Choosing operators to bound an electron attachment energy: one C–C π bond and two C–H σ bonds of methylenecyclobutane with the three bonds at C1 in one plane

Methylenecyclobutane (C₅H₈, SMILES C=C1CCC1, with its heavy atoms numbered from the left), with the three bonds at C1 in one plane. Bond lengths in Å: C1–C2 1.32; C1–H6, C1–H7 1.08. We keep 6 electrons in 6 atom-centred combinations of RHF/6-31G orbitals, and freeze the other 32. They are 1 = sp(C1→H6), 2 = s(H6), 3 = sp(C1→H7), 4 = s(H7), 5 = p(C1), 6 = p(C2).

Let a_p and b_p remove an up and a down electron from orbital p, and E_pq = a_p†a_q + b_p†b_q. Then H = Σ h_pq E_pq + ½ Σ (pq|rs) (E_pq E_rs − δ_qr E_ps) is defined by these rounded integrals, with h_pq = h_qp and (pq|rs) = (qp|rs) = (rs|pq). Any others are set to zero. That can drop small repulsion integrals, apart from their mean field, which we add to h. With that and the rounding, this H is only a model of the active space. Energies are in millihartree.
h11 = −2806, h22 = −2062, h33 = −2806, h44 = −2062, h55 = −2545, h66 = −1737, h12 = −400, h13 = −107, h14 = −57, h23 = −57, h24 = −41, h34 = −400, h56 = −119
(11|11) = 807, (11|22) = 498, (11|33) = 653, (11|44) = 373, (11|55) = 604, (11|66) = 321, (22|22) = 818, (22|33) = 373, (22|44) = 253, (22|55) = 373, (22|66) = 231, (33|33) = 807, (33|44) = 498, (33|55) = 604, (33|66) = 321, (44|44) = 818, (44|55) = 373, (44|66) = 231, (55|55) = 594, (55|66) = 334, (66|66) = 631
(12|12) = 13, (13|13) = 66, (14|14) = 7, (15|15) = 67, (16|16) = 2, (23|23) = 7, (25|25) = 4, (34|34) = 13, (35|35) = 67, (36|36) = 2, (45|45) = 4, (56|56) = 6
(11|13) = 22, (11|14) = 26, (11|23) = 8, (11|24) = −5, (11|34) = −24, (11|56) = −19, (22|12) = 21, (22|13) = 17, (22|14) = 17, (22|23) = −26, (22|24) = −6, (22|34) = −9, (22|56) = −6, (33|12) = −24, (33|13) = 22, (33|14) = 8, (33|23) = 26, (33|24) = −5, (33|56) = −19, (44|12) = −9, (44|13) = 17, (44|14) = −26, (44|23) = 17, (44|24) = −6, (44|34) = 21, (44|56) = −6, (55|12) = −12, (55|13) = 9, (55|14) = 14, (55|23) = 14, (55|24) = −4, (55|34) = −12, (55|56) = −12, (66|12) = −6, (66|13) = −30, (66|14) = 8, (66|23) = 8, (66|24) = −2, (66|34) = −6, (66|56) = −14
(12|13) = 5, (12|23) = −3, (13|14) = −6, (13|23) = −6, (13|34) = 5, (13|56) = −5, (14|34) = −3, (15|16) = −6, (15|25) = 3, (15|35) = 31, (15|36) = −5, (15|45) = 3, (16|35) = −5, (25|35) = 3, (35|36) = −6, (35|45) = 3

Let E₁ be the lowest energy of this finite-basis H for 6 electrons with total spin 0 (sector 1), and E₂ that for 7 electrons with total spin 1/2 (sector 2), in the same orbitals. To bound E₂ − E₁ we need both energies from both sides. ⟨H⟩ is linear in the moments γ_pq = ⟨E_pq⟩ and Γ(pq|rs) = ⟨E_pq E_rs⟩ − δ_qr γ_ps, the spin-free one- and two-electron reduced density matrices (RDMs). As H is real, we can take the state to be real, with γ_pq = γ_qp and Γ(pq|rs) = Γ(rs|pq) = Γ(qp|sr). Minimizing ⟨H⟩ over all values of the moments that meet a chosen set of necessary conditions is a semidefinite program, and gives a lower bound (the variational 2-RDM method, or bootstrap).

Our operators are the excitations E_pq, the triplet excitations M_pq = √6 b_p†a_q, the singlet pairs S_pq = b_q a_p + b_p a_q, the triplet pairs T_pq = √6 a_q a_p, the hole pairs S† and T†, and c_p = √2 a_p and c†. The square roots only clear fractions. Averaging a state over all directions of its spin leaves γ and Γ unchanged, so we always do so, for trial states too. Then γ and Γ determine the averages of our operators' products. Normal ordering gives
⟨E_pq†E_rs⟩ = δ_pr γ_qs + Γ(qp|rs)
⟨M_pq†M_rs⟩ = 3δ_pr γ_qs − Γ(qp|rs) − 2Γ(qs|rp)
⟨S_pq†S_rs⟩ = Γ(pr|qs) + Γ(ps|qr)
⟨T_pq†T_rs⟩ = Γ(pr|qs) − Γ(ps|qr)
For holes, add 2δ_pq w_rs + 2δ_rs w_pq − δ_ps w_rq − δ_rq w_ps to each Γ(pq|rs), where w = δ − γ.

The N-representability conditions that we impose are:
- Sum rules, two for the number of electrons and one for the total spin: in sector 1, Σ γ_pp = 6, Σ_r Γ(pq|rr) = 5γ_pq and Σ_r Γ(pr|rq) = −γ_pq, and in sector 2, Σ γ_pp = 7, Σ_r Γ(pq|rr) = 6γ_pq and Σ Γ(pq|qp) = −12.
- Box bounds: 0 ≤ γ_pp ≤ 2, 0 ≤ Γ(pp|qq) ≤ 4, and any other γ is within ±1 and Γ within ±2.
- ⟨A†A⟩ ≥ 0 for each single operator A above.
- The square O†O has ⟨O†O⟩ ≥ 0 for every real combination O of the operators in a chosen basis, so that their moment matrix ⟨A†B⟩ is positive semidefinite. It has a block for each type of operator, and the constant 1 counts as type E. Complete blocks give the P (S, T), Q (S†, T†) and G (E, M) conditions.

This H is small enough to diagonalize, so we do that first. To make a trial state for each sector, we take the main kets of its exact lowest state, and optimize and round their amplitudes. Each trial state, which we don't normalize, gives an upper bound. In its kets, pq creates the singlet pair a_p†b_q† + a_q†b_p†, pp creates a_p†b_p†, and a lone p creates a_p†.
ψ₁ = 50|11 34 56⟩ + 50|12 33 56⟩ + 49|12 34 56⟩ + 44|11 33 56⟩ + 38|11 44 56⟩ + 38|12 34 55⟩ + 38|12 44 56⟩ + 38|22 33 56⟩ + 38|22 34 56⟩ + 35|11 34 55⟩ + 35|12 33 55⟩ + 32|11 33 66⟩ + 32|11 34 66⟩ + 32|12 33 66⟩ + 31|12 34 66⟩ + 30|11 33 55⟩ + 30|12 44 55⟩ + 30|22 34 55⟩ + 29|11 44 55⟩ + 29|22 33 55⟩ + 25|22 44 56⟩ + 23|11 44 66⟩ + 23|22 33 66⟩ + 21|12 44 66⟩ + 21|22 34 66⟩ + 21|22 44 55⟩ + 13|22 44 66⟩ + 3|11 35 46⟩ + 3|14 25 36⟩ + 3|15 26 33⟩ + 3|16 23 45⟩ + 2|15 26 44⟩ + 2|22 35 46⟩ − |12 55 66⟩ − |34 55 66⟩
Its energy is U₁ ≈ −9793.785, and its correlation energy, counted from the determinant of its most occupied natural orbitals, is 60. The orbitals hold 1.11, 0.89, 1.11, 0.89, 1.06 and 0.94 electrons.

ψ₂ = 50|12 34 55 6⟩ + 44|12 44 55 6⟩ + 44|22 34 55 6⟩ + 41|11 34 55 6⟩ + 41|12 33 55 6⟩ − 39|12 34 66 5⟩ + 38|11 44 55 6⟩ + 38|22 33 55 6⟩ − 36|11 34 66 5⟩ − 36|12 33 66 5⟩ + 36|22 44 55 6⟩ − 33|12 44 66 5⟩ − 33|22 34 66 5⟩ + 32|11 33 55 6⟩ − 30|11 44 66 5⟩ − 30|22 33 66 5⟩ − 29|11 33 66 5⟩ − 24|22 44 66 5⟩ − 4|14 25 66 3⟩ + 3|15 23 66 4⟩ − 2|11 22 33 6⟩ − 2|11 22 34 6⟩ − 2|11 22 44 6⟩ − 2|11 33 44 6⟩ − 2|11 35 66 4⟩ − 2|12 33 44 6⟩ − 2|15 33 66 2⟩ − 2|15 44 66 2⟩ − 2|22 33 44 6⟩ − 2|22 35 66 4⟩ − |11 24 55 6⟩ − |11 45 66 2⟩ + |14 26 55 3⟩ − |14 35 66 2⟩ + |23 46 55 1⟩ − |24 33 55 6⟩ − |25 33 66 4⟩
Its energy is U₂ ≈ −9481.753, and its correlation energy, counted from the determinant of its most occupied natural orbitals, is 33. The orbitals hold 1.00, 1.00, 1.00, 1.00, 1.62 and 1.38 electrons. We also solve each sector with complete blocks beforehand, and use those bounds and the exact energies to decide when to stop.

Each sector's gap is its U minus its lower bound, a gain is a rise of that bound, and the window on E₂ − E₁ is the sum of the two gaps. We use one basis for both sectors. We start from 61 operators, and add 7 by a quick search in sector 1 that, after each solve, takes the candidate with the highest estimated gain per operator. That gives this basis:
Complete blocks: c, c†
Block E: 1, E11, E12, E13, E14, E21, E22, E23, E24, E33, E34, E43, E44, E55, E56, E65, E66
Block M: M11, M12, M13, M21, M22, M31, M33, M34, M43, M44, M55, M56, M65, M66
Block S: S11, S12, S13, S22, S33, S34, S44, S55, S56, S66
Block S†: S11†, S12†, S22†, S33†, S34†, S44†, S55†, S56†, S66†
Block T: T12, T34, T56
Block T†: T12†, T34†, T56†
The bounds are then −9906.6 and −9631.8.

At each step we look for single operators or groups of up to three that would rule out either sector's minimizer, and shortlist them by cheap estimates that use the trial states. We try each candidate by solving both sectors again, and keep the one that narrows the window most per operator. Those that we show or work through are picked afterwards: the winner, the best for each sector alone, and a sample that favours the better ones. We give each with the lowest eigenvalue that its block would have at each sector's minimizer. It can gain only where that is negative. Choices are made before rounding, and ties or very near ties are broken arbitrarily. Gains, losses and computed bounds follow from the rounded gaps, so a very small gain or loss shows as zero. Moments, matrix entries, weights and other diagnostics are each rounded from unrounded values, so they can disagree in the last digits, or show as zero when small. Numbers are computed in floating point unless they are called proved. Proved bounds are rounded outwards, and their differences come from the printed numbers. By the minimizer we mean the optimal moments, taken near their analytic centre if they aren't unique.

The dual solution is a certificate: it writes ⟨H⟩ as the bound plus nonnegative terms, such as weighted squares. A term's slack is its value in ψ, so the slacks add up to the gap and show where the bound, or ψ, falls short. In a tight certificate, an operator's square can therefore have a large weight only if the operator nearly annihilates ψ. A certificate's split into squares isn't unique, so squares that we quote in different places can come from different splits.

Step 1. The gaps are 112.8 and 150.0. We try 23 candidates, and show 10.
Sector 2. Terms with most slack, taking at most one from each block: the square of S13 + 0.51 S55 + 0.31 S33 − 0.29 S44 + … with weight 31 has 30; the square of M55 − 0.64 M43 − 0.64 M33 + 0.58 M34 + … with weight 13 has 26; the square of E11 + 0.99 E22 + 0.7 E33 − 3.56 + … with weight 250 has 22.
Sector 2. The off-diagonal moments that lower the minimizer's energy most, relative to ψ₂, are Γ(15|35) = −0.50 (0.00 in ψ₂; coefficient 62 in ⟨H⟩, counting every term with this moment), Γ(13|66) = 0.39 (0.01 in ψ₂; coefficient −60 in ⟨H⟩), Γ(15|53) = −0.29 (−0.01 in ψ₂; coefficient 62 in ⟨H⟩) and γ13 = 0.09 (0.01 in ψ₂; coefficient −214 in ⟨H⟩).
The minimizer in sector 2 has Γ(25|53) = −2 (0.00 in ψ₂; coefficient 6 in ⟨H⟩), γ33 = 1.02, γ55 = 1.57, Γ(22|33) = 1.07, Γ(23|32) = −0.49, Γ(23|55) = 0.12 and Γ(55|55) = 1.15. For O = M23 − M55,
⟨O†O⟩ = [3γ33 − 2Γ(22|33) − Γ(23|32)] + [3γ55 − 3Γ(55|55)] + 2[Γ(23|55) + 2Γ(25|53)] = 1.41 + 1.26 − 7.76 = −5.09, against 2.6 in ψ₂.
add | eigenvalue in sector 1 | in sector 2 | gain in sector 1 | in sector 2
E35, E52, E53 | −2.4 | −2.5 | 20.6 | 21.3
E52, E53 | −1.6 | −1.8 | 9.6 | 11.0
M23 | −3.8 | −3.3 | 20.5 | 24.8
M41 | −4.3 | −3.5 | 16.7 | 19.0
M45, M51 | −4.3 | −4.5 | 8.6 | 9.2
S23 | −3.4 | −2.8 | 16.5 | 11.6
S13† | −1.0 | −0.88 | 11.6 | 28.7
S14† | −3.6 | −3.7 | 13.8 | 15.2
T13† | −0.030 | −0.032 | 1.4 | 2.5
T23† | −0.029 | −0.038 | 0.5 | 2.0
We keep M23, which moves an electron from sp(C1→H7) to s(H6) and flips its spin. The operator M23 + M13 puts an electron into the bonding combination of s(H6) and sp(C1→H6), φ2 + φ1 (where φ_p is orbital p), which already holds 1.98 electrons. So its square averages to only 0.048 in ψ₂, against 1.5 for M23 alone. The new certificate in sector 2 has M23 in the square of M12 − 0.89 M21 + 0.88 M22 + 0.7 M23 + 0.61 M13 + …, with weight 22.

Step 2. The gaps are 92.3 and 125.2. We try 22 candidates, and show 8.
Sector 1. Slack in each block or other part of the certificate, leaving out any that rounds to zero: box bounds 36, E 23, M 11, S 15, S† 4, c 1, c† 2.
Sector 1. Off the diagonal, the energy is lowered most by Γ(13|66) = 0.43 (0.00 in ψ₁; coefficient −60 in ⟨H⟩), Γ(15|35) = −0.36 (0.00 in ψ₁; coefficient 62 in ⟨H⟩) and Γ(15|45) = −2 (0.00 in ψ₁; coefficient 6 in ⟨H⟩).
The minimizer in sector 2 has Γ(15|54) = −2 (0.00 in ψ₂; coefficient 6 in ⟨H⟩), γ11 = 1.00, γ55 = 1.59, Γ(11|44) = 1.03, Γ(14|41) = −0.50, Γ(14|55) = −0.34 and Γ(55|55) = 1.18. For O = M41 − M55,
⟨O†O⟩ = [3γ11 − 2Γ(11|44) − Γ(14|41)] + [3γ55 − 3Γ(55|55)] + 2[Γ(14|55) + 2Γ(15|54)] = 1.44 + 1.23 − 8.68 = −6.01, against 2.6 in ψ₂.
add | eigenvalue 1 | eigenvalue 2 | gain 1 | gain 2
E25, E53 | −1.4 | −1.5 | 8.7 | 9.8
E31 | −0.73 | −0.49 | 17.1 | 15.0
E42 | −0.68 | −0.48 | 13.5 | 11.6
M14 | −4.4 | −3.4 | 13.5 | 12.8
M35, M52 | −4.7 | −4.6 | 9.4 | 9.8
M41 | −4.6 | −3.7 | 15.2 | 17.4
S13† | −1.0 | −0.88 | 11.4 | 26.6
S23† | −3.6 | −3.7 | 14.2 | 14.8
We keep S13†, which puts a singlet pair into sp(C1→H6) and sp(C1→H7).

Step 3. The gaps are 80.9 and 98.6. We try 22 candidates, and show 7.
The minimizer in sector 2 has Γ(25|35) = −2 (0.00 in ψ₂; coefficient 6 in ⟨H⟩), γ22 = 1.02, γ33 = 1.01, γ55 = 1.55, Γ(22|33) = 1.07, Γ(23|32) = −0.49 and Γ(55|55) = 1.12. For O = S55† + 0.9 S23†,
⟨O†O⟩ = [4 − 4γ55 + 2Γ(55|55)] + 0.81[2 − γ22 − γ33 + Γ(22|33) + Γ(23|32)] + 3.6Γ(25|35) = 0.04 + 0.45 − 7.20 = −6.71, against 0.42 in ψ₂.
add | eigenvalue 1 | eigenvalue 2 | gain 1 | gain 2
E35, E52 | −1.5 | −1.5 | 9.3 | 9.3
E41 | −0.58 | −0.49 | 11.9 | 10.4
M24 | −0.68 | −1.0 | 4.4 | 5.3
M41 | −4.6 | −3.7 | 15.2 | 17.0
S14† | −3.6 | −3.8 | 13.5 | 13.7
S23† | −3.6 | −3.8 | 17.4 | 18.5
T23† | −0.027 | −0.038 | 1.0 | 1.8
We keep S23†, which puts a singlet pair into s(H6) and sp(C1→H7). The operator S23† + S13† puts an electron into the bonding combination of s(H6) and sp(C1→H6), φ2 + φ1, which already holds 1.98 electrons. So its square averages to only 0.017 in ψ₂, against 0.52 for S23† alone. The new certificate in sector 2 has S23† in the square of S22† − 0.89 S33† − 0.79 S13† − 0.73 S23† − 0.07 S55† + …, with weight 28, and its cross terms with S23† supply all of the coefficient 6 of Γ(25|35) in ⟨H⟩.

Step 4. The gaps are 63.5 and 80.1. We try 23 candidates, and show 7.
Sector 1. Slack by part: box bounds 24, E 22, M 10, S 3, S† 4, c 1.
Sector 1. Terms with most slack: the square of E11 − 0.83 E66 − 0.77 E44 + 0.59 E13 + … with weight 51 has 19; 6.0(2 + Γ(15|45)) has 12.
The minimizer in sector 1 has Γ(15|54) = −2 (0.00 in ψ₁; coefficient 6 in ⟨H⟩), γ44 = 0.88, γ55 = 1.06, Γ(11|44) = 1.01, Γ(14|41) = −0.48, Γ(14|55) = −0.36 and Γ(55|55) = 0.41. For O = M14 − 0.9 M55,
⟨O†O⟩ = [3γ44 − 2Γ(11|44) − Γ(14|41)] + 0.81[3γ55 − 3Γ(55|55)] + 1.8[Γ(14|55) + 2Γ(15|54)] = 1.10 + 1.58 − 7.85 = −5.17, against 2.8 in ψ₁.
add | eigenvalue 1 | eigenvalue 2 | gain 1 | gain 2
E31 | −0.73 | −0.49 | 15.7 | 13.8
M14 | −4.3 | −3.3 | 13.1 | 11.6
M32 | −0.12 | −1.2 | 1.8 | 17.9
S14 | −3.5 | −2.8 | 12.6 | 12.3
S23 | −0.12 | −0.10 | 1.8 | 2.0
T14 | −0.011 | −0.0089 | 0.2 | 0.0
T14† | −0.00083 | −0.013 | 0.0 | 0.4
We keep E31, which moves an electron from sp(C1→H6) to sp(C1→H7).

Step 5. The gaps are 47.8 and 66.3. We try 22 candidates, and show 7.
Sector 1. Off the diagonal, the energy is lowered most by Γ(15|45) = −2 (0.00 in ψ₁; coefficient 6 in ⟨H⟩), Γ(15|54) = −2 (0.00 in ψ₁; coefficient 6 in ⟨H⟩) and Γ(15|53) = −0.08 (0.00 in ψ₁; coefficient 62 in ⟨H⟩).
Sector 2. Slack by part: box bounds 24, E 7, M 27, S 3, S† 4, c 1.
Sector 2. Terms with most slack: the square of M55 + 0.93 M22 + 0.83 M44 − 0.68 M21 + … with weight 11 has 23; 6.0(2 + Γ(15|54)) has 12.
Sector 2. Off the diagonal, the energy is lowered most by Γ(15|53) = −0.34 (−0.01 in ψ₂; coefficient 62 in ⟨H⟩), Γ(15|54) = −2 (0.00 in ψ₂; coefficient 6 in ⟨H⟩), Γ(15|45) = −2 (0.00 in ψ₂; coefficient 6 in ⟨H⟩) and Γ(11|14) = −0.10 (0.00 in ψ₂; coefficient 52 in ⟨H⟩).
The minimizer in sector 2 has Γ(15|54) = −2 (0.00 in ψ₂; coefficient 6 in ⟨H⟩), γ11 = 1.00, γ55 = 1.55, Γ(11|44) = 1.03, Γ(14|41) = −0.48, Γ(14|55) = −0.07 and Γ(55|55) = 1.11. For O = M41 − M55,
⟨O†O⟩ = [3γ11 − 2Γ(11|44) − Γ(14|41)] + [3γ55 − 3Γ(55|55)] + 2[Γ(14|55) + 2Γ(15|54)] = 1.42 + 1.32 − 8.14 = −5.40, against 2.6 in ψ₂.
add | eigenvalue 1 | eigenvalue 2 | gain 1 | gain 2
E45, E51 | −1.5 | −1.5 | 8.8 | 9.9
M32 | −0.18 | −1.2 | 2.1 | 18.3
M41 | −3.9 | −3.4 | 13.2 | 15.3
M45, M51 | −4.3 | −4.5 | 8.6 | 9.3
S14 | −3.5 | −2.9 | 12.9 | 12.6
S14† | −3.6 | −3.8 | 13.1 | 13.6
T14 | −0.019 | −0.016 | 0.5 | 0.1
We keep M41, which moves an electron from sp(C1→H6) to s(H7) and flips its spin. The operator M41 + M31 puts an electron into the bonding combination of s(H7) and sp(C1→H7), φ4 + φ3, which already holds 1.98 electrons. So its square averages to only 0.048 in ψ₂, against 1.5 for M41 alone. The new certificate in sector 2 has M41 in the square of M41 + 0.99 M31 + 0.96 M33 − 0.22 M55 + …, with weight 6.8, and its cross terms with M41 supply all of the coefficient 6 of Γ(15|54) in ⟨H⟩.

Step 6. The gaps are 34.6 and 51.0. We try 21 candidates, and show 6.
The minimizer in sector 2 has Γ(15|45) = −2 (0.00 in ψ₂; coefficient 6 in ⟨H⟩), γ11 = 1.00, γ44 = 1.00, γ55 = 1.56, Γ(11|44) = 1.04, Γ(14|41) = −0.48 and Γ(55|55) = 1.12. For O = S55† + 0.9 S14†,
⟨O†O⟩ = [4 − 4γ55 + 2Γ(55|55)] + 0.81[2 − γ11 − γ44 + Γ(11|44) + Γ(14|41)] + 3.6Γ(15|45) = 0.00 + 0.45 − 7.20 = −6.75, against 0.42 in ψ₂.
add | eigenvalue 1 | eigenvalue 2 | gain 1 | gain 2
E32 | −0.20 | −0.074 | 2.3 | 2.3
M14 | −0.16 | −1.5 | 2.4 | 17.5
S14† | −3.6 | −3.8 | 13.6 | 13.1
T24 | −0.0018 | 0.015 | 0.0 | 0.0
T23† | −0.00027 | −0.0015 | 0.0 | 0.1
T24† | −0.00037 | −0.00016 | 0.0 | 0.1
We keep S14†, which puts a singlet pair into sp(C1→H6) and s(H7). The operator S14† + 1.1 S13† puts an electron into the bonding combination of s(H7) and sp(C1→H7), φ4 + 1.1φ3, which already holds 1.98 electrons. So its square averages to only 0.020 in ψ₁, against 0.53 for S14† alone. The new certificate in sector 1 has S14† in the square of S11† + 0.99 S13† − 0.66 S44† + 0.42 S14† + …, with weight 28.

Step 7. The gaps are 21.03 and 37.9. We try 25 candidates, and show 7.
The minimizer in sector 1 has Γ(14|23) = 0.04 (0.00 in ψ₁; coefficient 0 in ⟨H⟩). For A = T12, B = T34 and C = T14,
⟨A†A⟩ = Γ(11|22) − Γ(12|21) = 0.0024
⟨A†B⟩ = Γ(13|24) − Γ(14|23) = −0.0018, ⟨B†B⟩ = Γ(33|44) − Γ(34|43) = 0.0028
⟨A†C⟩ = Γ(11|24) − Γ(12|41) = 0.062, ⟨B†C⟩ = Γ(13|44) − Γ(14|43) = 0.015, ⟨C†C⟩ = Γ(11|44) − Γ(14|41) = 1.49
So O = A + 0.6B − 0.05C has ⟨O†O⟩ = −0.0021, against 0.0081 in ψ₁.
add | eigenvalue 1 | eigenvalue 2 | gain 1 | gain 2
E32 | −0.17 | −0.073 | 2.81 | 2.8
E42 | −0.033 | −0.027 | 2.84 | 3.3
E53, E61, E62 | −0.0030 | −0.44 | 0.00 | 8.1
M14 | −0.16 | −1.5 | 2.33 | 17.9
M32 | −0.13 | −1.5 | 1.65 | 17.1
T14 | −0.0016 | 0.012 | 0.02 | 0.0
T23 | −0.00079 | 0.012 | 0.01 | 0.0
We keep M14, which moves an electron from s(H7) to sp(C1→H6) and flips its spin. The operator M14 − M13 takes an electron from the antibonding combination of s(H7) and sp(C1→H7), φ4 − φ3, which holds only 0.017 electrons. So its square averages to only 0.052 in ψ₂, against 1.5 for M14 alone. The new certificate in sector 2 has M14 in the square of M14 − 0.96 M13 − 0.86 M41 − 0.45 M12 + …, with weight 20, and its cross terms with M14 supply −53 of the coefficient −82 of γ24 in ⟨H⟩.

Step 8. The gaps are 18.70 and 20.04. We try 24 candidates, and show 10.
Sector 2. Slack by part: single operators 0.3, E 4.7, M 10.4, S 1.7, S† 2.6, T† 0.3.
Sector 2. Terms with most slack: the square of M13 + 0.98 M41 + 0.95 M31 + 0.88 M43 + … with weight 16 has 6; the square of E11 + 0.9 E33 + 0.69 E55 − 3.55 + … with weight 225 has 2.3.
Sector 2. Off the diagonal, the energy is lowered most by Γ(15|53) = −0.10 (−0.01 in ψ₂; coefficient 62 in ⟨H⟩), Γ(13|66) = 0.06 (0.01 in ψ₂; coefficient −60 in ⟨H⟩), Γ(15|51) = −0.86 (−0.82 in ψ₂; coefficient 67 in ⟨H⟩) and Γ(15|35) = −0.04 (0.00 in ψ₂; coefficient 62 in ⟨H⟩).
The minimizer in sector 2 has Γ(15|53) = −0.10 (−0.01 in ψ₂; coefficient 62 in ⟨H⟩) and Γ(33|55) = 1.55 (1.60 in ψ₂). For A = S35†, B = S15† and C = S45†,
⟨A†A⟩ = 2 − γ33 − γ55 + Γ(33|55) + Γ(35|53) = 0.12
⟨A†B⟩ = −γ13 + Γ(13|55) + Γ(15|53) = −0.120, ⟨B†B⟩ = 2 − γ11 − γ55 + Γ(11|55) + Γ(15|51) = 0.11
⟨A†C⟩ = −γ34 + Γ(34|55) + Γ(35|54) = −0.19, ⟨B†C⟩ = −γ14 + Γ(14|55) + Γ(15|54) = 0.02, ⟨C†C⟩ = 2 − γ44 − γ55 + Γ(44|55) + Γ(45|54) = 0.29
So O = A + 0.7B + 0.5C has ⟨O†O⟩ = −0.10, against 0.11 in ψ₂.
add | eigenvalue 1 | eigenvalue 2 | gain 1 | gain 2
E32 | −0.16 | −0.061 | 1.16 | 1.24
E41 | −0.14 | −0.090 | 1.32 | 1.11
E42 | −0.021 | −0.034 | 1.45 | 1.72
E51, E53, E62 | −0.032 | −0.095 | 0.11 | 1.16
E51, E62 | −0.029 | −0.028 | 0.10 | 0.22
M24 | −0.14 | −0.052 | 0.30 | 0.41
M32 | −0.21 | −0.18 | 1.21 | 3.07
S24 | −0.048 | −0.050 | 0.03 | 0.10
S15†, S35†, S45† | −0.016 | −0.062 | 0.28 | 1.60
T14† | −0.000002 | −0.00014 | 0.00 | 0.01
We keep M32, which moves an electron from s(H6) to sp(C1→H7) and flips its spin. To see why M32 and M31 go together, note that M32|22 34 55 6⟩ = M31|12 34 55 6⟩. These kets have amplitudes 44 and 50 in ψ₂, so they cancel in M32 − 0.88 M31. Its square averages to 0.059 in ψ₂, against 1.5 for M32 alone. The new certificate in sector 2 has M32 in the square of M31 + 0.91 M13 + 0.64 M21 − 0.64 M22 − 0.62 M32 + …, with weight 19, and its cross terms with M32 supply −46 of the coefficient −52 of Γ(22|23) in ⟨H⟩.

Step 9. The gaps are 17.49 and 16.97. We try 23 candidates, and show 11.
Sector 1. Slack by part: E 4.5, M 8.1, S 2.5, S† 2.2, T 0.1, T† 0.1.
Sector 1. Terms with most slack: the square of M33 + 0.8 M11 + 0.62 M43 + 0.57 M13 + … with weight 49 has 3.7; the square of E66 − 0.45 E11 + 0.44 E56 − 0.33 E33 + … with weight 135 has 1.8; the square of S55 − 0.97 S56 + 0.4 S66 + 0.24 S33 + … with weight 38 has 1.6.
Sector 1. Off the diagonal, the energy is lowered most by Γ(15|53) = −0.06 (0.00 in ψ₁; coefficient 62 in ⟨H⟩), Γ(15|51) = −0.66 (−0.61 in ψ₁; coefficient 67 in ⟨H⟩), Γ(35|53) = −0.66 (−0.61 in ψ₁; coefficient 67 in ⟨H⟩) and Γ(15|35) = −0.034 (0.000 in ψ₁; coefficient 62 in ⟨H⟩).
The minimizer in sector 2 has Γ(15|35) = −0.04 (0.00 in ψ₂; coefficient 62 in ⟨H⟩) and Γ(15|45) = 0.04 (0.00 in ψ₂; coefficient 6 in ⟨H⟩). For A = S13, B = S14, C = S56 and D = S55,
⟨A†A⟩ = Γ(11|33) + Γ(13|31) = 0.466
⟨A†B⟩ = Γ(11|34) + Γ(13|41) = 0.486, ⟨B†B⟩ = Γ(11|44) + Γ(14|41) = 0.538
⟨A†C⟩ = Γ(15|36) + Γ(16|35) = 0.073, ⟨B†C⟩ = Γ(15|46) + Γ(16|45) = −0.087, ⟨C†C⟩ = Γ(55|66) + Γ(56|65) = 1.01
⟨A†D⟩ = 2Γ(15|35) = −0.08, ⟨B†D⟩ = 2Γ(15|45) = 0.08, ⟨C†D⟩ = 2Γ(55|56) = 0.96, ⟨D†D⟩ = 2Γ(55|55) = 2.39
So O = A − 0.9B − 0.3C + 0.2D has ⟨O†O⟩ = −0.053, against 0.088 in ψ₂.
add | eigenvalue 1 | eigenvalue 2 | gain 1 | gain 2
E32 | −0.17 | −0.057 | 1.08 | 1.20
E42 | −0.012 | −0.019 | 1.04 | 1.49
M24 | −0.13 | −0.036 | 0.23 | 0.36
M42 | −0.15 | −0.040 | 0.24 | 0.34
S14 | −0.026 | −0.11 | 0.04 | 1.04
S23 | −0.056 | −0.11 | 0.31 | 1.27
S24† | −0.057 | −0.088 | 0.03 | 0.18
S26†, S35†, S45† | −0.061 | −0.023 | 0.00 | 0.02
T23 | −0.000024 | 0.018 | 0.00 | 0.00
T13† | −0.000002 | −0.00052 | 0.00 | 0.04
T23† | −0.00019 | −0.00079 | 0.00 | 0.05
We keep E42, which moves an electron from s(H6) to s(H7). Note that E31|12 44 55 6⟩ = −E42|22 34 55 6⟩. These kets have amplitudes 44 and 44 in ψ₂, so they cancel in E31 + E42. Its square averages to 0.016 in ψ₂, against 0.50 for E31 alone. The new certificate in sector 2 has E42 in the square of E11 + 0.72 E22 + 0.63 E31 + 0.6 E42 − 1.21 + …, with weight 67.

Step 10. The gaps are 16.45 and 15.48. We try 24 candidates, and show 6.
The minimizer in sector 2 has γ44 = 1.008 (1.003 in ψ₂) and Γ(34|43) = 0.586 (0.580 in ψ₂; coefficient 13 in ⟨H⟩). For A = T34† and B = T14†,
⟨A†A⟩ = 6 − 3γ33 − 3γ44 + Γ(33|44) − Γ(34|43) = 0
⟨A†B⟩ = −3γ13 + Γ(13|44) − Γ(14|43) = −0.021, ⟨B†B⟩ = 6 − 3γ11 − 3γ44 + Γ(11|44) − Γ(14|41) = 1.51
So O = A + 0.01B has ⟨O†O⟩ = −0.00027, against 0.0022 in ψ₂.
add | eigenvalue 1 | eigenvalue 2 | gain 1 | gain 2
E32 | −0.18 | −0.066 | 1.10 | 1.07
E41 | −0.18 | −0.13 | 1.21 | 1.37
E53, E54, E61 | 0 | −0.028 | 0.00 | 0.22
S24 | −0.040 | −0.048 | 0.20 | 0.17
S15†, S25†, S35† | −0.015 | −0.046 | 0.36 | 0.97
T14† | −0.000003 | −0.00049 | 0.00 | 0.03
We keep E41, which moves an electron from sp(C1→H6) to s(H7).

Step 11. The gaps are 15.24 and 14.11. We try 21 candidates, and show 9.
The minimizer in sector 2 has Γ(34|43) = 0.590 (0.580 in ψ₂; coefficient 13 in ⟨H⟩). For A = T34† and B = T24†,
⟨A†A⟩ = 6 − 3γ33 − 3γ44 + Γ(33|44) − Γ(34|43) = 0
⟨A†B⟩ = −3γ23 + Γ(23|44) − Γ(24|43) = 0.021, ⟨B†B⟩ = 6 − 3γ22 − 3γ44 + Γ(22|44) − Γ(24|42) = 1.47
So O = A − 0.01B has ⟨O†O⟩ = −0.00027, against 0.0022 in ψ₂.
add | eigenvalue 1 | eigenvalue 2 | gain 1 | gain 2
E32 | −0.043 | −0.025 | 0.92 | 0.91
S14 | −0.012 | −0.10 | 0.10 | 0.92
S23 | −0.010 | −0.10 | 0.12 | 0.96
S15†, S35†, S45† | −0.016 | −0.039 | 0.60 | 0.93
S24† | −0.065 | −0.073 | 0.27 | 0.30
T13 | −0.000003 | 0.010 | 0.00 | 0.00
T14† | −0.000010 | −0.00023 | 0.00 | 0.02
T23† | −0.000011 | −0.00018 | 0.00 | 0.01
T24† | −0.000009 | −0.00039 | 0.00 | 0.02
We keep E32, which moves an electron from s(H6) to sp(C1→H7). Note that E32|12 34 56⟩ = E31|11 34 56⟩ and E32|14 25 36⟩ = E31|11 34 56⟩. In ψ₁, |12 34 56⟩, |14 25 36⟩ and |11 34 56⟩ have amplitudes 49, 3 and 50, so they cancel in E32 − E31. Its square averages to 0.020 in ψ₁, against 0.41 for E32 alone. The new certificate in sector 1 has E32 in the square of E22 + 0.74 E31 − 0.68 E32 − 1.65 + …, with weight 49.

Step 12. The gaps are 14.32 and 13.20. We try 20 candidates, and show 6.
The minimizer in sector 2 has Γ(12|55) = 1.564 (1.590 in ψ₂; coefficient −24 in ⟨H⟩) and Γ(11|55) = 1.565 (1.598 in ψ₂). For A = S15† and B = S25†,
⟨A†A⟩ = 2 − γ11 − γ55 + Γ(11|55) + Γ(15|51) = 0.127
⟨A†B⟩ = −γ12 + Γ(12|55) + Γ(15|52) = −0.198, ⟨B†B⟩ = 2 − γ22 − γ55 + Γ(22|55) + Γ(25|52) = 0.270
So O = A + 0.7B has ⟨O†O⟩ = −0.018, against 0.0092 in ψ₂.
add | eigenvalue 1 | eigenvalue 2 | gain 1 | gain 2
M24, M42 | −0.11 | −0.036 | 0.29 | 0.14
S14 | −0.016 | −0.092 | 0.13 | 0.81
S15†, S25† | 0 | −0.012 | 0.00 | 0.10
S15†, S25†, S35† | −0.013 | −0.040 | 0.33 | 0.87
S15†, S35†, S45† | −0.013 | −0.040 | 0.33 | 0.87
T24† | 0 | −0.00040 | 0.00 | 0.02
We keep S14, which takes a singlet pair from sp(C1→H6) and s(H7). Note that S13|12 34 55 6⟩ = S14|12 44 55 6⟩. These kets have amplitudes 50 and 44 in ψ₂, so they cancel in S13 − 1.1 S14. Its square averages to 0.028 in ψ₂, against 0.48 for S13 alone. The new certificate in sector 2 has S14 in the square of S56 − 0.61 S66 − 0.61 S13 + 0.52 S14 + …, with weight 6.7, and its cross terms with S14 supply −4.2 of the coefficient −12 of Γ(13|41) in ⟨H⟩.

Step 13. The gaps are 14.19 and 12.39. We try 19 candidates, and show 8.
The minimizer in sector 1 has Γ(12|65) = 1.00 (0.94 in ψ₁; coefficient 0 in ⟨H⟩) and Γ(16|61) = −0.45 (−0.49 in ψ₁; coefficient 2 in ⟨H⟩). For A = T16†, B = T25† and C = T26†,
⟨A†A⟩ = 6 − 3γ11 − 3γ66 + Γ(11|66) − Γ(16|61) = 1.374
⟨A†B⟩ = Γ(12|65) − Γ(15|62) = 1.449, ⟨B†B⟩ = 6 − 3γ22 − 3γ55 + Γ(22|55) − Γ(25|52) = 1.528
⟨A†C⟩ = −3γ12 + Γ(12|66) − Γ(16|62) = −1.543, ⟨B†C⟩ = −3γ56 + Γ(22|56) − Γ(25|62) = −1.539, ⟨C†C⟩ = 6 − 3γ22 − 3γ66 + Γ(22|66) − Γ(26|62) = 1.80
So O = A − 0.6B + 0.35C has ⟨O†O⟩ = −0.028, against 0.080 in ψ₁.
add | eigenvalue 1 | eigenvalue 2 | gain 1 | gain 2
E35, E46 | −0.023 | 0 | 0.09 | 0.00
M24, M42 | −0.11 | −0.035 | 0.26 | 0.17
S24 | −0.044 | −0.0013 | 0.02 | 0.00
S15†, S25† | 0 | −0.011 | 0.00 | 0.08
S15†, S25†, S35† | −0.012 | −0.040 | 0.30 | 0.90
S24† | −0.068 | −0.032 | 0.08 | 0.06
T15†, T16†, T25† | −0.022 | 0 | 0.03 | 0.00
T16†, T25†, T26† | −0.019 | 0 | 0.02 | 0.00
We keep S15†, S25† and S35†. Note that S15†|12 34 66 5⟩ = −S25†|11 34 66 5⟩ and S15†|14 35 66 2⟩ = −S25†|11 34 66 5⟩. In ψ₂, |12 34 66 5⟩, |14 35 66 2⟩ and |11 34 66 5⟩ have amplitudes −39, −1 and −36, so they cancel in S15† + 1.1 S25†. Its square averages to 0.019 in ψ₂, against 0.16 for S15† alone. The new certificate in sector 2 has S25† in the square of S15† + 0.63 S25† + 0.41 S35†, with weight 28, and its cross terms with S25† supply 15 of the coefficient 28 of Γ(23|55) in ⟨H⟩.

Step 14. The gaps are 13.89 and 11.49. We try 24 candidates, and show 10.
The minimizer in sector 2 has Γ(15|53) = −0.06 (−0.01 in ψ₂; coefficient 62 in ⟨H⟩) and Γ(34|55) = 1.569 (1.590 in ψ₂; coefficient −24 in ⟨H⟩). For A = S35†, B = S45† and C = S15†,
⟨A†A⟩ = 2 − γ33 − γ55 + Γ(33|55) + Γ(35|53) = 0.128
⟨A†B⟩ = −γ34 + Γ(34|55) + Γ(35|54) = −0.196, ⟨B†B⟩ = 2 − γ44 − γ55 + Γ(44|55) + Γ(45|54) = 0.27
⟨A†C⟩ = −γ13 + Γ(13|55) + Γ(15|53) = −0.069, ⟨B†C⟩ = −γ14 + Γ(14|55) + Γ(15|54) = −0.02, ⟨C†C⟩ = 2 − γ11 − γ55 + Γ(11|55) + Γ(15|51) = 0.14
So O = A + 0.7B + 0.5C has ⟨O†O⟩ = −0.062, against 0.047 in ψ₂.
add | eigenvalue 1 | eigenvalue 2 | gain 1 | gain 2
E51, E61, E62 | −0.025 | −0.026 | 0.26 | 0.15
E51, E62 | −0.020 | −0.017 | 0.11 | 0.10
S23 | −0.030 | −0.0027 | 0.09 | 0.02
S23, S24 | −0.066 | −0.0036 | 0.20 | 0.04
S16† | −0.00085 | −0.0058 | 0.03 | 0.18
S36† | −0.0082 | −0.013 | 0.30 | 0.63
S45† | −0.037 | −0.044 | 0.53 | 0.81
S46† | −0.012 | −0.024 | 0.00 | 0.11
T14† | 0 | −0.00022 | 0.00 | 0.01
T24† | 0 | −0.00036 | 0.00 | 0.02
We keep S45†, which puts a singlet pair into s(H7) and p(C1).

Step 15. The gaps are 13.36 and 10.68. We try 22 candidates, and show 8.
The minimizer in sector 2 has Γ(11|55) = 1.569 (1.598 in ψ₂) and Γ(15|53) = −0.06 (−0.01 in ψ₂; coefficient 62 in ⟨H⟩). For A = S15†, B = S16† and C = S35†,
⟨A†A⟩ = 2 − γ11 − γ55 + Γ(11|55) + Γ(15|51) = 0.1398
⟨A†B⟩ = −γ56 + Γ(11|56) + Γ(15|61) = −0.2096, ⟨B†B⟩ = 2 − γ11 − γ66 + Γ(11|66) + Γ(16|61) = 0.309
⟨A†C⟩ = −γ13 + Γ(13|55) + Γ(15|53) = −0.061, ⟨B†C⟩ = Γ(13|65) + Γ(15|63) = 0.056, ⟨C†C⟩ = 2 − γ33 − γ55 + Γ(33|55) + Γ(35|53) = 0.14
So O = A + 0.6B + 0.2C has ⟨O†O⟩ = −0.0058, against 0.012 in ψ₂.
add | eigenvalue 1 | eigenvalue 2 | gain 1 | gain 2
E51, E62, E64 | −0.019 | −0.020 | 0.07 | 0.18
M42 | −0.059 | −0.070 | 0.24 | 0.29
S16† | −0.0037 | −0.0074 | 0.23 | 0.32
S36† | −0.0038 | −0.0075 | 0.23 | 0.31
T23 | −0.000003 | 0.010 | 0.00 | 0.00
T14† | 0 | −0.00023 | 0.00 | 0.02
T23† | −0.000004 | −0.00023 | 0.00 | 0.02
T24† | −0.000001 | −0.00021 | 0.00 | 0.01
We keep S16†, which puts a singlet pair into sp(C1→H6) and p(C2).

Step 16. The gaps are 13.13 and 10.36. We try 21 candidates, and show 10.
Sector 2. Slack by part: single operators 0.3, E 2.5, M 3.6, S 0.7, S† 2.9, T† 0.4.
Sector 2. Terms with most slack: the square of M34 + 0.84 M12 − 0.71 M11 − 0.66 M33 + … with weight 26 has 2.2; the square of S15† + 0.71 S35† + 0.39 S45† + 0.33 S16† + … with weight 56 has 1.4.
Sector 2. Off the diagonal, the energy is lowered most by Γ(15|53) = −0.05 (−0.01 in ψ₂; coefficient 62 in ⟨H⟩), Γ(13|66) = 0.030 (0.007 in ψ₂; coefficient −60 in ⟨H⟩) and Γ(15|35) = −0.021 (0.000 in ψ₂; coefficient 62 in ⟨H⟩).
The minimizer in sector 2 has Γ(33|55) = 1.567 (1.598 in ψ₂) and Γ(35|53) = −0.837 (−0.821 in ψ₂; coefficient 67 in ⟨H⟩). For A = S35†, B = S36† and C = S16†,
⟨A†A⟩ = 2 − γ33 − γ55 + Γ(33|55) + Γ(35|53) = 0.135
⟨A†B⟩ = −γ56 + Γ(33|56) + Γ(35|63) = −0.2088, ⟨B†B⟩ = 2 − γ33 − γ66 + Γ(33|66) + Γ(36|63) = 0.313
⟨A†C⟩ = Γ(13|65) + Γ(15|63) = 0.073, ⟨B†C⟩ = −γ13 + Γ(13|66) + Γ(16|63) = −0.051, ⟨C†C⟩ = 2 − γ11 − γ66 + Γ(11|66) + Γ(16|61) = 0.29
So O = A + 0.6B − 0.1C has ⟨O†O⟩ = −0.0085, against 0.0085 in ψ₂.
add | eigenvalue 1 | eigenvalue 2 | gain 1 | gain 2
E15, E26 | −0.021 | 0 | 0.18 | 0.00
E53, E61, E64 | −0.0043 | −0.026 | 0.00 | 0.41
E53, E64 | −0.0043 | −0.016 | 0.00 | 0.19
M24 | −0.057 | −0.061 | 0.16 | 0.18
M42 | −0.045 | −0.084 | 0.15 | 0.22
S23, S24 | −0.072 | −0.0062 | 0.14 | 0.13
S24† | −0.046 | −0.036 | 0.13 | 0.19
S36† | −0.0042 | −0.011 | 0.26 | 0.56
S46† | −0.016 | −0.023 | 0.02 | 0.35
T23† | −0.000014 | −0.00023 | 0.00 | 0.02
We keep S36†, which puts a singlet pair into sp(C1→H7) and p(C2). The new certificate in sector 2 has S36† in the square of S35† + 0.47 S36† + 0.2 S45† + 0.18 S15† + …, with weight 86, and its cross terms with S36† supply −82 of the coefficient −238 of γ56 in ⟨H⟩.

Step 17. The gaps are 12.87 and 9.80. We try 19 candidates, and show 7.
Sector 1. Slack by part: E 3.4, M 3.1, S 2.1, S† 4.0, T 0.3.
Sector 1. Terms with most slack: the square of S35† + 0.98 S15† + 0.48 S45† + 0.46 S25† + … with weight 50 has 2.4; the square of S56 − 0.8 S55 − 0.69 S66 − 0.23 S33 + … with weight 49 has 1.4; the square of E33 + 0.75 E66 + 0.72 E13 − 2.92 + … with weight 42 has 1.2.
Sector 1. Off the diagonal, the energy is lowered most by Γ(15|51) = −0.65 (−0.61 in ψ₁; coefficient 67 in ⟨H⟩), Γ(35|53) = −0.65 (−0.61 in ψ₁; coefficient 67 in ⟨H⟩), Γ(15|53) = −0.04 (0.00 in ψ₁; coefficient 62 in ⟨H⟩) and Γ(15|15) = −0.026 (−0.001 in ψ₁; coefficient 67 in ⟨H⟩).
The minimizer in sector 1 has Γ(26|64) = −0.08 (0.00 in ψ₁; coefficient 0 in ⟨H⟩). For A = S46†, B = S36†, C = S15† and D = S26†,
⟨A†A⟩ = 2 − γ44 − γ66 + Γ(44|66) + Γ(46|64) = 0.504
⟨A†B⟩ = −γ34 + Γ(34|66) + Γ(36|64) = −0.528, ⟨B†B⟩ = 2 − γ33 − γ66 + Γ(33|66) + Γ(36|63) = 0.555
⟨A†C⟩ = Γ(14|56) + Γ(16|54) = −0.031, ⟨B†C⟩ = Γ(13|56) + Γ(16|53) = 0.008, ⟨C†C⟩ = 2 − γ11 − γ55 + Γ(11|55) + Γ(15|51) = 0.33
⟨A†D⟩ = −γ24 + Γ(24|66) + Γ(26|64) = −0.095, ⟨B†D⟩ = −γ23 + Γ(23|66) + Γ(26|63) = −0.006, ⟨C†D⟩ = Γ(12|56) + Γ(16|52) = 0.403, ⟨D†D⟩ = 2 − γ22 − γ66 + Γ(22|66) + Γ(26|62) = 0.50
So O = A + 0.9B − 0.8C + 0.8D has ⟨O†O⟩ = −0.10, against 0.075 in ψ₁.
add | eigenvalue 1 | eigenvalue 2 | gain 1 | gain 2
E51, E62 | −0.015 | −0.014 | 0.10 | 0.08
E61, E62, E63 | 0 | −0.026 | 0.00 | 0.24
M24, M42 | −0.078 | −0.11 | 0.68 | 0.55
S26†, S46† | −0.050 | −0.039 | 1.30 | 0.10
S46† | −0.022 | −0.034 | 0.16 | 0.02
T14† | −0.000002 | −0.00024 | 0.00 | 0.01
T24† | 0 | −0.00029 | 0.00 | 0.01
We keep S26† and S46†. The new certificate in sector 1 has S26† in the square of S26† + 0.71 S46† + 0.67 S16† + 0.44 S36† + …, with weight 21, and its cross terms with S26† supply −19 of the coefficient −114 of γ23 in ⟨H⟩.

Step 18. The gaps are 11.57 and 9.70. We try 18 candidates, and show 9.
The minimizer in sector 1 has Γ(35|53) = −0.645 (−0.612 in ψ₁; coefficient 67 in ⟨H⟩) and Γ(46|64) = −0.477 (−0.446 in ψ₁; coefficient 0 in ⟨H⟩). For A = E35 and B = E46,
⟨A†A⟩ = γ55 + Γ(35|53) = 0.413
⟨A†B⟩ = Γ(35|64) = −0.4458, ⟨B†B⟩ = γ66 + Γ(46|64) = 0.465
So O = A + 0.9B has ⟨O†O⟩ = −0.013, against 0.041 in ψ₁.
add | eigenvalue 1 | eigenvalue 2 | gain 1 | gain 2
E35, E46 | −0.0071 | 0 | 0.06 | 0.00
E51, E53, E62 | −0.0075 | −0.020 | 0.07 | 0.21
E53, E54, E64 | −0.012 | −0.011 | 0.23 | 0.10
M24 | −0.016 | −0.023 | 0.15 | 0.30
M24, M42 | −0.024 | −0.040 | 0.31 | 0.58
M42 | −0.015 | −0.025 | 0.13 | 0.36
S24 | −0.029 | −0.0030 | 0.00 | 0.00
T14 | −0.000012 | 0.0092 | 0.00 | 0.00
T23† | −0.000008 | −0.00024 | 0.00 | 0.01
We keep M42, which moves an electron from s(H6) to s(H7) and flips its spin. The new certificate in sector 2 has M42 in the square of M13 − 0.9 M32 + 0.9 M31 − 0.73 M42 + …, with weight 6.8, and its cross terms with M42 supply all of the coefficient −18 of Γ(22|34) in ⟨H⟩.

Step 19. The gaps are 11.44 and 9.34. We try 17 candidates, and show 6.
The minimizer in sector 2 has γ22 = 1.007 (1.003 in ψ₂) and Γ(12|21) = 0.588 (0.580 in ψ₂; coefficient 13 in ⟨H⟩). For A = T12† and B = T23†,
⟨A†A⟩ = 6 − 3γ11 − 3γ22 + Γ(11|22) − Γ(12|21) = 0
⟨A†B⟩ = 3γ13 + Γ(12|23) − Γ(13|22) = 0.019, ⟨B†B⟩ = 6 − 3γ22 − 3γ33 + Γ(22|33) − Γ(23|32) = 1.52
So O = A − 0.01B has ⟨O†O⟩ = −0.00023, against 0.0022 in ψ₂.
add | eigenvalue 1 | eigenvalue 2 | gain 1 | gain 2
E51, E62, E63 | −0.0073 | −0.021 | 0.07 | 0.22
M24 | −0.013 | −0.015 | 0.18 | 0.22
S23 | −0.040 | −0.0053 | 0.04 | 0.04
S24 | −0.028 | −0.00090 | 0.00 | 0.00
T14† | −0.000007 | −0.00021 | 0.00 | 0.01
T23† | −0.000004 | −0.00025 | 0.00 | 0.02
We keep M24, which moves an electron from s(H7) to s(H6) and flips its spin.

Step 20. The gaps are 11.26 and 9.12. We try 17 candidates, and show 8.
The minimizer in sector 2 has Γ(16|63) = −0.07 (0.00 in ψ₂; coefficient 0 in ⟨H⟩) and Γ(16|62) = −0.663 (−0.680 in ψ₂; coefficient 0 in ⟨H⟩). For A = E61, B = E62 and C = E63,
⟨A†A⟩ = γ11 + Γ(16|61) = 0.275
⟨A†B⟩ = γ12 + Γ(16|62) = 0.315, ⟨B†B⟩ = γ22 + Γ(26|62) = 0.332
⟨A†C⟩ = γ13 + Γ(16|63) = −0.06, ⟨B†C⟩ = γ23 + Γ(26|63) = 0.02, ⟨C†C⟩ = γ33 + Γ(36|63) = 0.27
So O = A − 0.9B + 0.3C has ⟨O†O⟩ = −0.046, against 0.038 in ψ₂.
add | eigenvalue 1 | eigenvalue 2 | gain 1 | gain 2
E15, E25, E26 | −0.011 | 0 | 0.23 | 0.00
E15, E26 | −0.0061 | 0 | 0.06 | 0.00
E51, E62, E63 | −0.0061 | −0.022 | 0.06 | 0.21
E61, E62, E63 | 0 | −0.025 | 0.00 | 0.22
S24† | −0.026 | −0.034 | 0.05 | 0.03
T14 | −0.000003 | 0.0082 | 0.00 | 0.00
T13† | 0 | −0.00012 | 0.00 | 0.01
T24† | 0 | −0.00035 | 0.00 | 0.02
We keep E51, E62 and E63.

With 25 operators added, the gaps are 11.20 and 8.91. We stop here to keep the program small. Complete blocks would leave 7.52 and 6.06.

The sum-of-squares certificate for the conditions that we chose, rounded to rational numbers and verified in exact arithmetic, proves E₁ ≥ −9804.99. These are some of its main squares:
weight | operator | slack
451 | E22 + 0.4 E12 − 0.3 E21 − 1.21 + … | 0.5
447 | E44 + 0.4 E34 − 0.3 E43 − 1.11 + … | 0.3
104 | M33 + 0.63 M44 + 0.52 M66 + 0.51 M55 + … | 0.6
51 | M55 + 0.79 M66 − 0.31 M56 + 0.31 M34 + … | 0.8

The sum-of-squares certificate for the conditions that we chose, rounded to rational numbers and verified in exact arithmetic, proves E₂ ≥ −9490.67. These are some of its main squares:
weight | operator | slack
363 | E33 + 0.51 E11 + 0.4 E55 − 2.62 + … | 0.6
325 | E22 − 0.33 E21 + 0.31 E12 − 1.77 + … | 0.5
236 | E44 − 0.44 E43 + 0.4 E34 − 1.43 + … | 0.4
59 | M33 − 0.84 M34 + 0.52 M43 − 0.16 M14 + … | 0.9

With the trial states, we have proved −9804.99 ≤ E₁ ≤ −9793.78 and −9490.67 ≤ E₂ ≤ −9481.75, and so 303.11 ≤ E₂ − E₁ ≤ 323.24. In particular, sector 1 is the lower. This holds for this rounded H, and is not a bound for the real molecule. Our earlier diagonalization gave E₂ − E₁ ≈ 312.89.